Rabi model: bounds on ⟨a†a⟩

A doublet (σz = ±1, σ₊ = σ₋† = |↑⟩⟨↓|) couples to an untruncated oscillator a. In units of a's quantum,
H = a†a + 0.5σz + 1.5(a + a†)(σ₊ + σ₋).
Enclose ⟨a†a⟩ in the lowest of the states that H connects to |0,↓⟩ (no quanta).

Bounds are rounded outwards (lower ones down, upper ones up), and pivots are rounded down. Widths come from the printed numbers.

aσ₊ annihilates |0,↓⟩, and a†σ₊ and a†σ₋ alternately generate |0,↓⟩, |1,↑⟩, |2,↓⟩, |3,↑⟩, |4,↓⟩, …. In this chain d(n) = ⟨n|H|n⟩ and β(n) = ⟨n−1|H|n⟩², counting sites from 0.
|2j,↓⟩: d(2j) = 2j − 0.5, β(2j) = 2.25(2j).
|2j+1,↑⟩: d(2j+1) = (2j+1) + 0.5 = 2j + 1.5, β(2j+1) = 2.25(2j+1).
Thus d = −0.5, 1.5, 1.5, 3.5, 3.5, 5.5, 5.5, 7.5, … and β = 0, 2.25, 4.5, 6.75, 9, 11.25, 13.5, 15.75, ….

The lowest state is a trial state for H + εa†a, whose lowest level therefore obeys E(ε) ≤ E(0) + ε⟨a†a⟩. So E(0) is needed from above, and E(±ε) from below. The state ψ = (141, −168, 200, −155, 125, −78, 50, −27, 15, −7, 3, −1) has Σψ² = 137352 and Σdψ² = −9940.5 + 42336 + 60000 + 84087.5 + 54687.5 + 33462 + 13750 + 5467.5 + 1687.5 + 465.5 + 85.5 + 11.5 = 286100, and the links subtract 2(Σ|ψ(n−1)ψ(n)|√β(n)) ≥ 600337, so ⟨H⟩ ≤ (286100 − 600337)/137352 ≤ −2.2878. Its own value of a†a, (28224 + 80000 + 72075 + 62500 + 30420 + 15000 + 5103 + 1800 + 441 + 90 + 11)/137352 ≈ 2.15, is no bound.

For ε = 0.05, d(2j) = 2.1j − 0.5 and d(2j+1) = 2.1j + 1.55. For any weight q > 0, a link can lower the energy by at most qψ(n)² + (β/q)ψ(n−1)², by a completed square. So H ≥ diag R, with R(n) = d(n) − q(n) − β(n+1)/q(n+1) and q(0) = 0. The weights q(2j) = 0.75(2j) and q(2j+1) = 0.75(2j+1) give
R(2j) = 2.1j − 0.5 − 0.75(2j) − 3 = 0.6j − 3.5,
R(2j+1) = 2.1j + 1.55 − 0.75(2j+1) − 3 = 0.6j − 2.2.
Beyond site 11, R(n) ≥ R(12) = 0.1 ≥ x = −2.1861, so there the pivots of H − x, eliminated inwards by p(n) = d(n) − x − β(n+1)/p(n+1), are at least q(n). From q(12) = 9, rounding down:
p(11): 14.2361 − 27/9 → 11.2361
p(10): 12.1861 − 24.75/11.2361 → 9.9833
p(9): 12.1361 − 22.5/9.9833 → 9.8823
p(8): 10.0861 − 20.25/9.8823 → 8.0369
p(7): 10.0361 − 18/8.0369 → 7.7964
p(6): 7.9861 − 15.75/7.7964 → 5.9659
p(5): 7.9361 − 13.5/5.9659 → 5.6732
p(4): 5.8861 − 11.25/5.6732 → 3.903
p(3): 5.8361 − 9/3.903 → 3.5301
p(2): 3.7861 − 6.75/3.5301 → 1.8739
p(1): 3.7361 − 4.5/1.8739 → 1.3346
p(0): 1.6861 − 2.25/1.3346 → 0.0002
All are positive, so E(0.05) ≥ −2.1861.

For ε = −0.05, d(2j) = 1.9j − 0.5 and d(2j+1) = 1.9j + 1.45. The same q gives R(2j) = 0.4j − 3.5 and R(2j+1) = 0.4j − 2.3. Beyond site 11, R(n) ≥ R(12) = −1.1 ≥ x = −2.4021, and from q(12) = 9:
p(11): 13.3521 − 27/9 → 10.3521
p(10): 11.4021 − 24.75/10.3521 → 9.0112
p(9): 11.4521 − 22.5/9.0112 → 8.9552
p(8): 9.5021 − 20.25/8.9552 → 7.2408
p(7): 9.5521 − 18/7.2408 → 7.0661
p(6): 7.6021 − 15.75/7.0661 → 5.3731
p(5): 7.6521 − 13.5/5.3731 → 5.1395
p(4): 5.7021 − 11.25/5.1395 → 3.5131
p(3): 5.7521 − 9/3.5131 → 3.1902
p(2): 3.8021 − 6.75/3.1902 → 1.6862
p(1): 3.8521 − 4.5/1.6862 → 1.1833
p(0): 1.9021 − 2.25/1.1833 → 0.0006
So E(−0.05) ≥ −2.4021.

Hence ⟨a†a⟩ ≥ (−2.1861 + 2.2878)/0.05 = 2.034 and ⟨a†a⟩ ≤ (−2.2878 + 2.4021)/0.05 = 2.286. With more digits in the energies, and ⟨a†a⟩ ≈ 2.15 as the scale:
last site kept | ε | lower | upper | width/⟨a†a⟩
5 | ±0.1 | 1.04 | 3.75 | 1.3
5 | ±0.01 | −7.5 | 11.9 | 9.0
5 | ±0.001 | −95 | 99 | 90
11 | ±0.1 | 1.93 | 2.43 | 0.23
11 | ±0.01 | 2.125 | 2.184 | 0.027
11 | ±0.001 | 2.108 | 2.200 | 0.043
17 | ±0.1 | 1.93 | 2.43 | 0.23
17 | ±0.01 | 2.130 | 2.179 | 0.023
17 | ±0.001 | 2.1516 | 2.1566 | 0.0023

The curvature −E″(0) ≈ 4.8 adds about 4.8|ε| to the width at small ε, while errors in the energies are divided by |ε|. From the row with last site 17 and ε = ±0.001, 2.1516 ≤ ⟨a†a⟩ ≤ 2.1566.